Raising a lower bound a few pairs of Majorana operators at a time: one C–S σ bond of the molecule [SiH2]=CS with its C–S bond stretched to 2.75 Å

The molecule CH₄SSi (SMILES [SiH2]=CS), with its C–S bond stretched from 1.78 to 2.75 Å. We keep 2 electrons in 2 localized RHF/6-31G orbitals, and freeze the other 38. Filled in the mean field: 1 = σ(C–S). Empty: 2 = σ*(C–S).

Let a_p and b_p remove an up and a down electron from orbital p, and E_pq = a_p†a_q + b_p†b_q. Then H = Σ h_pq E_pq + ½ Σ (pq|rs) (E_pq E_rs − δ_qr E_ps) is defined by these rounded integrals, with h_pq = h_qp and (pq|rs) = (qp|rs) = (rs|pq). Any others are set to zero. That can drop small repulsion integrals. With that and the rounding, this H is only a model of the active space. Energies are in millihartree.
h11 = −762, h22 = −563, h12 = −5
(11|11) = 382, (11|22) = 386, (22|22) = 452
(12|12) = 138
(11|12) = 5, (22|12) = 74

Number the spin orbitals so that c_p = a_p and c_(p+2) = b_p. Take the Majorana operators x_j = c_j† + c_j and w_j = c_j† − c_j, the second without its usual factor of i, to keep everything real. They all anticommute, and x_j† = x_j, w_j† = −w_j, x_j² = 1 and w_j² = −1. The occupation of spin orbital j is (1 − x_j w_j)/2. Then H is the average of this sum and its image under the exchange of up and down, j ↔ j + 2:
−799.5 + 254 x1w1 − 34.5 x1w2 + 34.5 w1x2 + 20 x2w2 + 124 x1w1x2w2 + 95.5 x1w1x3w3 + 2.5 x1w2x3w3 − 2.5 w1x2x3w3 + 193 x1w1x4w4 + 34.5 x1w2x3w4 − 69 x1w2w3x4 + 37 x1w2x4w4 + 34.5 w1x2w3x4 − 37 w1x2x4w4 + 113 x2w2x4w4

E₀ is the lowest energy of this finite-basis H for N↑ = 1 up and N↓ = 1 down electrons. ⟨H⟩ is linear in the moments, the expectation values of products of Majorana operators. As H is real, we can take the state to be real. Then products that are minus their own adjoint have moment zero, and so do those that change N↑ by an odd number. We also average the state over the exchange, so that images have the same moment. Minimizing ⟨H⟩ over all values of the moments that meet a chosen set of necessary conditions is a semidefinite program, and gives a lower bound (the moment or sum-of-squares hierarchy, or bootstrap).

The conditions that we impose are:
- Box bounds: every moment is within ±1.
- The square O†O has ⟨O†O⟩ ≥ 0 for every real combination O of the operators in a chosen basis, so that their moment matrix ⟨A†B⟩ is positive semidefinite. The basis can hold 1 and any product of two Majorana operators. The matrix has two blocks: mixed, for those that change N↑ by one, and same-spin, for the others. A moment enters the program when it first appears in H or in a condition, so a larger basis can bring new unknowns. So we test a candidate on the known part of its matrix, leaving out the operators whose products with it are new moments.
- Sum rules: ⟨(2N↑ − 2)P⟩ = ⟨(2N↓ − 2)P⟩ = 0 for every operator P that the basis can hold, where 2N↑ = 2 − x1w1 − x2w2 and 2N↓ = 2 − x3w3 − x4w4.

This H is small enough to diagonalize, so we do that first. To make a trial state, we take the main kets of the exact lowest state, and optimize and round their amplitudes. This trial state, which we don't normalize, gives an upper bound. Its kets give the occupations of the spin orbitals, whose creators stand in that order.
ψ = 100|1010⟩ − 29|0101⟩ + 5|0110⟩ + 5|1001⟩
Its energy is U ≈ −1181.462, and its correlation energy, counted from its first ket, is 39. By the gap we mean U minus the lower bound, and by a gain or loss a rise or fall of the lower bound. We also use E₀ to judge our progress and decide when to stop.

We start with these operators in the basis:
Block same-spin: 1, x1w1, x2w2, x3w3, x4w4
The bound is then −1418.0.

At each step we look for single operators or small groups that would rule out the current minimizer, and shortlist them, mainly by cheap estimates that use ψ. We try each candidate by solving again, and keep the one that raises the bound most per operator. Those that we show or work through are picked afterwards: the winner, and a sample that favours large gains and violations. Choices are made before rounding, and ties or very near ties are broken arbitrarily. Gains, losses and computed bounds follow from the rounded gaps, so a very small gain or loss shows as zero. Moments, matrix entries, weights and other diagnostics are each rounded from unrounded values, so they can disagree in the last digits, or show as zero when small. Numbers are computed in floating point unless they are called proved. Proved bounds are rounded outwards, and the windows between them come from the printed numbers, as do percentages. By the minimizer we mean the optimal moments, taken near their analytic centre if they aren't unique.

The dual solution is a certificate: it writes ⟨H⟩ as the bound plus nonnegative terms, such as weighted squares. A term's slack is its value in ψ, so the slacks add up to the gap and show where the bound, or ψ, falls short. In a tight certificate, an operator's square can therefore have a large weight only if the operator nearly annihilates ψ. A certificate's split into squares isn't unique, so squares that we quote in different places can come from different splits.

Step 1. The gap is 236.5. We try 22 candidates, and show 11.
Terms with most slack, taking at most one from each block: 35(1 − ⟨x1w2⟩) has 37; 35(1 + ⟨w1x2⟩) has 37; 69(1 − ⟨x1w2w3x4⟩) has 33.
(a) The minimizer has ⟨x1w2⟩ = 1 (−0.07 in ψ; coefficient −34.5 in ⟨H⟩, counting every term with this moment), ⟨w1x2⟩ = −1 (0.07 in ψ; coefficient 34.5 in ⟨H⟩) and ⟨x1w2w3x4⟩ = 1 (0.53 in ψ; coefficient −69 in ⟨H⟩). For O = x1w3 − x1x4 − w2w3,
⟨O†O⟩ = 3 + 2⟨w1x2⟩ − 2⟨x1w2⟩ − 2⟨x1w2w3x4⟩ = 3.00 − 2.00 − 2.00 − 2.00 = −3.00, against 2.2 in ψ.
Adding x1w3, x1x4 and w2w3 would constrain ⟨x1w2⟩, ⟨w1x2⟩ and ⟨x1w2w3x4⟩, whose box-bound terms have slack 37 + 37 + 33 = 107. They gain 60.3.
(b) The minimizer has ⟨x1w2x3w3⟩ = 1 (0.12 in ψ; coefficient 2.5 in ⟨H⟩) and ⟨x1w1⟩ = −1. For O = x1w2 − x3w3 − 1,
⟨O†O⟩ = 3 − 2⟨x1w2x3w3⟩ − 2⟨x1w2⟩ + 2⟨x1w1⟩ = 3.00 − 2.00 − 2.00 − 2.00 = −3.00, against 1.2 in ψ.
Adding x1w2 would constrain ⟨x1w2⟩, ⟨x1w2x3w3⟩ and ⟨x1w2x4w4⟩, whose box-bound terms have slack 37 + 15 + 15 = 67. It gains 93.5.
Gains from other candidates: x1x2, x1w2 and w1x2 → 138.0; x1w2, w1x2 and x3w4 → 134.0; x1w2, w1x2 and w3x4 → 134.0; x1w2 and w3x4 → 132.9; w1x2 → 93.5; w1x2 and x3w4 → 132.9; x3w4 → 93.5; w3x4 → 93.5; w1x3, w1w4 and x2x3 → 60.3.
We keep x1w2. The new certificate has x1w2 in the square of x4w4 + 0.92 x2w2 + 0.57 x1w2 − 2, with weight 30, and its cross terms with x1w2 supply 34 of the coefficient 37 of ⟨x1w2x4w4⟩ in ⟨H⟩.

In tables, O combines the new operators, and perhaps some already in the basis, so that its square has a negative average at the minimizer.

Step 2. The gap is 143.0. We try 22 candidates, and show 10.
Terms with most slack: the square of x4w4 + 0.93 x2w2 + 0.57 x1w2 − 2.01 with weight 30 has 47; 69(1 − ⟨x1w2w3x4⟩) has 33.
The off-diagonal moments that lower the minimizer's energy most, relative to ψ, are ⟨w1x2x4w4⟩ = 1 (0.12 in ψ; coefficient −37 in ⟨H⟩), ⟨x1w2w3x4⟩ = 1 (0.53 in ψ; coefficient −69 in ⟨H⟩), ⟨x1w2x3w4⟩ = −1 (−0.53 in ψ; coefficient 34.5 in ⟨H⟩) and ⟨w1x2w3x4⟩ = −1 (−0.53 in ψ; coefficient 34.5 in ⟨H⟩).
The minimizer has ⟨x1w2x3w4⟩ = −1 (−0.53 in ψ; coefficient 34.5 in ⟨H⟩), ⟨x1w1⟩ = −0.96, ⟨x2w2⟩ = 0.96 and ⟨x1w1x2w2⟩ = −1. For O = x1w2 + 0.7 x3w4 − 0.4 x1x2 + 0.4 w1w2,
⟨O†O⟩ = 1.81 + 1.4⟨x1w2x3w4⟩ − 0.8⟨x2w2⟩ + 0.8⟨x1w1⟩ − 0.32⟨x1w1x2w2⟩ = 1.81 − 1.40 − 0.77 − 0.77 + 0.32 = −0.81, against 0.045 in ψ.
Adding x1x2, w1w2 and x3w4 would constrain ⟨x1w2x3w4⟩, whose box-bound term has slack 16. They gain 39.5, and separately they gain 6.9, 6.9 and 10.0.
Other candidates:
add | O | ⟨O†O⟩ | in ψ | gain
x1x2 | x1w1 − 0.9 x1x2 − 0.9 x3w3 + 0.7 x1w2 | −0.41 | 0.24 | 6.9
w1x2 | x3w3 + 0.8 w1x2 + 0.8 | −1.2 | 0.83 | 33.0
x3x4, x3w4 | x3w4 + 0.7 x1w2 − 0.7 x3x4 | −0.76 | 0.064 | 39.5
w3x4 | w3x4 + 0.9 x1w1 − 0.7 x1w2 + 0.8 | −2.4 | 1.0 | 39.4
x1x3, x1w3, w2w4 | x1x3 + 0.7 x1w3 + 0.7 w2w4 | −0.76 | 0.064 | 22.6
x1w3, w1w3, w2x4 | x1w3 + 0.7 w1w3 + 0.7 w2x4 | −0.76 | 0.064 | 41.3
x1x4, x1w4, w2x3 | x1w4 − 0.7 x1x4 + 0.7 w2x3 | −0.76 | 0.064 | 22.6
x1x4, x2w3, w2w3 | w2w3 + 0.7 x1x4 − 0.7 x2w3 | −0.76 | 0.064 | 41.3
x1x4, w2x3, w2w3 | w2w3 + 0.7 x1x4 + 0.7 w2x3 | −0.76 | 0.064 | 41.3
We keep w3x4.

Step 3. The gap is 103.6. We try 22 candidates.
Terms with most slack: the square of x2w2 + x4w4 + 0.92 x1w2 − 1.71 + … with weight 25 has 49; 35(1 + ⟨x1w2x3w4⟩) has 16.
Off the diagonal, the energy is lowered most by ⟨x1w2w3x4⟩ = 0.96 (0.53 in ψ; coefficient −69 in ⟨H⟩), ⟨x1w2x3w4⟩ = −1 (−0.53 in ψ; coefficient 34.5 in ⟨H⟩) and ⟨w1x2w3x4⟩ = −1 (−0.53 in ψ; coefficient 34.5 in ⟨H⟩).
As a check, we then solve for each operator not yet in block same-spin, with these gains: x1x2 → 59.2; w1x2 → 1.1; w1w2 → 59.2; x3x4 → 59.2; x3w4 → 1.1; w3w4 → 59.2.
The best of these is also the best of our candidates. We keep x1x2. To see why x1x2 and x1w2 go together, note that x1x2|1010⟩ = x1w2|1010⟩. So this ket of ψ is annihilated by x1x2 − x1w2. Its square averages to 0.32 in ψ, against 1.0 for x1x2 alone. The new certificate has x1x2 in the square of x1w2 − 0.94 x1x2 + 0.49 x2w2 − 0.62 + …, with weight 86.

Step 4. The gap is 44.4. We try 22 candidates, and show 9.
Terms with most slack: 35(1 + ⟨x1w2x3w4⟩) has 16; 35(1 + ⟨w1x2w3x4⟩) has 16; the square of x1w2 − 0.94 x1x2 + 0.49 x2w2 − 0.62 + … with weight 86 has 12.
(a) The minimizer has ⟨w1x2w3x4⟩ = −1 (−0.53 in ψ; coefficient 34.5 in ⟨H⟩) and ⟨x2w2⟩ = 0.93. For O = x2x4 + 0.7 w1w3 − 0.7 x2w4,
⟨O†O⟩ = 1.98 + 1.4⟨w1x2w3x4⟩ − 1.4⟨x2w2⟩ = 1.98 − 1.40 − 1.30 = −0.72, against 0.064 in ψ.
Adding w1w3, x2x4 and x2w4 would constrain ⟨w1x2w3x4⟩, whose box-bound term has slack 16.3. They gain 19.4.
(b) The minimizer has ⟨x1w1⟩ = −0.93. For O = w1x2 + 0.7 x1x2 + 0.7 w3x4,
⟨O†O⟩ = 1.98 + 1.4⟨x1w1⟩ + 1.4⟨w1x2w3x4⟩ = 1.98 − 1.30 − 1.40 = −0.72, against 0.064 in ψ.
Adding w1x2 would constrain ⟨w1x2w3x4⟩, whose box-bound term has slack 16.3. It gains 21.1.
Gains from other candidates: x3w4 → 21.1; x1w3, w1w3 and x2x4 → 19.4; x1x4, x1w4 and w2x3 → 19.4; x1w4, x2x3 and w2x3 → 19.4; x1w4, w2x3 and w2w3 → 19.4; w1x4, w1w4 and x2w3 → 19.4; w1x4, x2w3 and w2w3 → 19.4.
We keep w1x2. Note that w1x2|1010⟩ = −x1w2|1010⟩. So this ket of ψ is annihilated by w1x2 + x1w2. Its square averages to 0 in ψ, against 1.0 for w1x2 alone. The new certificate has w1x2 in the square of w1x2 + 0.83 x1w2 + 0.15 x1x2 + 0.09 w3x4 + …, with weight 202, and its cross terms with w1x2 supply all of the coefficient 34.5 of ⟨w1x2w3x4⟩ in ⟨H⟩.

Step 5. The gap is 23.30. We try 21 candidates, and show 6.
Terms with most slack: 35(1 + ⟨x1w2x3w4⟩) has 16; the square of x1x2 − 0.89 x1w2 + 0.56 w3x4 + 0.66 + … with weight 47 has 7.
Off the diagonal, the energy is lowered most by ⟨x1w2x3w4⟩ = −1 (−0.53 in ψ; coefficient 34.5 in ⟨H⟩), ⟨x1w2⟩ = −0.02 (−0.07 in ψ; coefficient −34.5 in ⟨H⟩) and ⟨w1x2⟩ = 0.02 (0.07 in ψ; coefficient 34.5 in ⟨H⟩).
The minimizer has ⟨x1w2x3w4⟩ = −1 (−0.53 in ψ; coefficient 34.5 in ⟨H⟩) and ⟨x2w2⟩ = 0.87. For O = w2w4 + 0.8 x1x3 − 0.7 w2x4,
⟨O†O⟩ = 2.13 + 1.6⟨x1w2x3w4⟩ − 1.4⟨x2w2⟩ = 2.13 − 1.60 − 1.22 = −0.69, against 0.11 in ψ.
Adding x1x3, w2x4 and w2w4 would constrain ⟨x1w2x3w4⟩, whose box-bound term has slack 16.3. They gain 15.55.
Other candidates:
add | O | ⟨O†O⟩ | in ψ | gain
x3w4 | x1w2 + 0.8 x3w4 − 0.7 x1x2 | −0.69 | 0.11 | 15.56
x1x3, x1w3, w2w4 | x1x3 + 0.8 w2w4 + 0.7 x1w3 | −0.69 | 0.11 | 15.55
x1x3, w1x3, w2w4 | x1x3 + 0.8 w2w4 + 0.7 w1x3 | −0.69 | 0.11 | 15.55
x1x4, x1w4, w2x3 | x1w4 + 0.8 w2x3 − 0.7 x1x4 | −0.69 | 0.11 | 15.55
x1w4, x2x3, w2x3 | w2x3 + 0.8 x1w4 − 0.7 x2x3 | −0.69 | 0.11 | 15.55
We keep x3w4. Note that x3w4|1010⟩ = −w3x4|1010⟩. So this ket of ψ is annihilated by x3w4 + w3x4. Its square averages to 0 in ψ, against 1.0 for x3w4 alone. The new certificate has x3w4 in the square of x3w4 + 0.91 w3x4 − 0.12 x1x2 + 0.08 x1w2 + …, with weight 222, and its cross terms with x3w4 supply all of the coefficient 34.5 of ⟨x1w2x3w4⟩ in ⟨H⟩.

Step 6. The gap is 7.74.
Off the diagonal, the energy is lowered most by ⟨x1w2w3x4⟩ = 0.60 (0.53 in ψ; coefficient −69 in ⟨H⟩), ⟨x1w2x3w4⟩ = −0.60 (−0.53 in ψ; coefficient 34.5 in ⟨H⟩), ⟨w1x2w3x4⟩ = −0.60 (−0.53 in ψ; coefficient 34.5 in ⟨H⟩) and ⟨x1w2⟩ = −0.01 (−0.07 in ψ; coefficient −34.5 in ⟨H⟩).
We find no single operator or small group that rules out the minimizer.
A larger group can help where its members can't. So when progress is slow, we may also add many of a block's operators at once, and repeatedly drop those that the certificate needs least. Of the groups along the way that are small enough for one step (never over 14) and keep over 15% of the gain that the pruning starts with, we take the one that gains most per operator. Blocks that lack fewer than four operators are left out. A dash means that the operators added gain too little to be worth pruning, or that pruning left no such group.
block | missing operators | gain from all | group left by pruning | its gain | per operator
mixed | 16 | 7.73 | x1x3, w1w3, x2w3, x2x4, w2w3, w2x4, w2w4 | 7.70 | 1.10
We keep x1x3, w1w3, x2w3, x2x4, w2w3, w2x4 and w2w4.

With 12 operators added, the bound is −1181.505 and the gap is 0.043. We stop here, because little is left to gain in this way.

Gains from completing one block: same-spin → 0.031; mixed → 0.031.
Putting every allowed operator into the basis would leave a gap of 0.012.

For a proof in whole numbers, we take the conditions that we chose, and leave out operators or split blocks wherever that loses little. We then search for whole numbers near their sum-of-squares certificate for 100⟨H⟩, by lattice reduction and simulated annealing, having found nothing good enough for 10⟨H⟩, 20⟨H⟩ or 40⟨H⟩. Each Gram matrix Z below is given by its lower triangle. It is positive semidefinite, since in Gaussian elimination every pivot is positive, and so Σ Z_AB ⟨A†B⟩ ≥ 0.

x3w4: 326656
w3x4: 326299 325943
x1w2: −1375 −1434 13917
w1x2: −2016 −2074 13893 13871
x2w2: 1229 1228 −30 −32 5
Pivots: 326656, 0.61, 7909, 0.59, 0.08

w2x4: 9548
x2x4: −6337 5874
w2w4: −4988 1627 4305
w1w3: −3216 3799 0 2748
x1x3: −2600 0 3100 −850 2497
w2w3: −1097 1496 −202 1136 −496 480
x2w3: 1457 −1415 −309 −938 67 −374 343
Pivots: 9548, 1668, 0.14, 3.6, 0.05, 0.20, 0.03

Sum rules: (2N↑ − 2)(−25398 + 692003 x1w1 − 3450 x1x2 − 11250 x3w3 − 1242 x3w4 + 250 w3x4 − 8046 x4w4)
Subtract the averages of all these from 100⟨H⟩. For example, these coefficients of 100⟨H⟩ split as follows:
⟨x1w2x3w4⟩: 3450 = −2750 (same-spin) + 6200 (mixed)
⟨x1w2w3x4⟩: −6900 = −6900 (same-spin)
⟨x1w2x4w4⟩: 3700 = 2458 (same-spin) + 1242 (sum rules)
⟨w1x2w3x4⟩: 3450 = −4148 (same-spin) + 7598 (mixed)
⟨w1x2x4w4⟩: −3700 = 2456 (same-spin) − 5906 (mixed) − 250 (sum rules)
The remainder is −94134 + 2⟨x1w1⟩ + 24019⟨x1w1x2w2⟩ + 4⟨x1w1x4w4⟩, which by the box bounds is at least −118159.
So E₀ ≥ −118159/100. The computed bound was −1181.505, so this shorter proof gives up 0.085.

With the trial state, we have proved −1181.590 ≤ E₀ ≤ −1181.462, a window of 0.128, or 0.33% of ψ's correlation energy. Our earlier diagonalization gave E₀ ≈ −1181.474, so the lower bound is off by 0.116 and the upper by 0.012.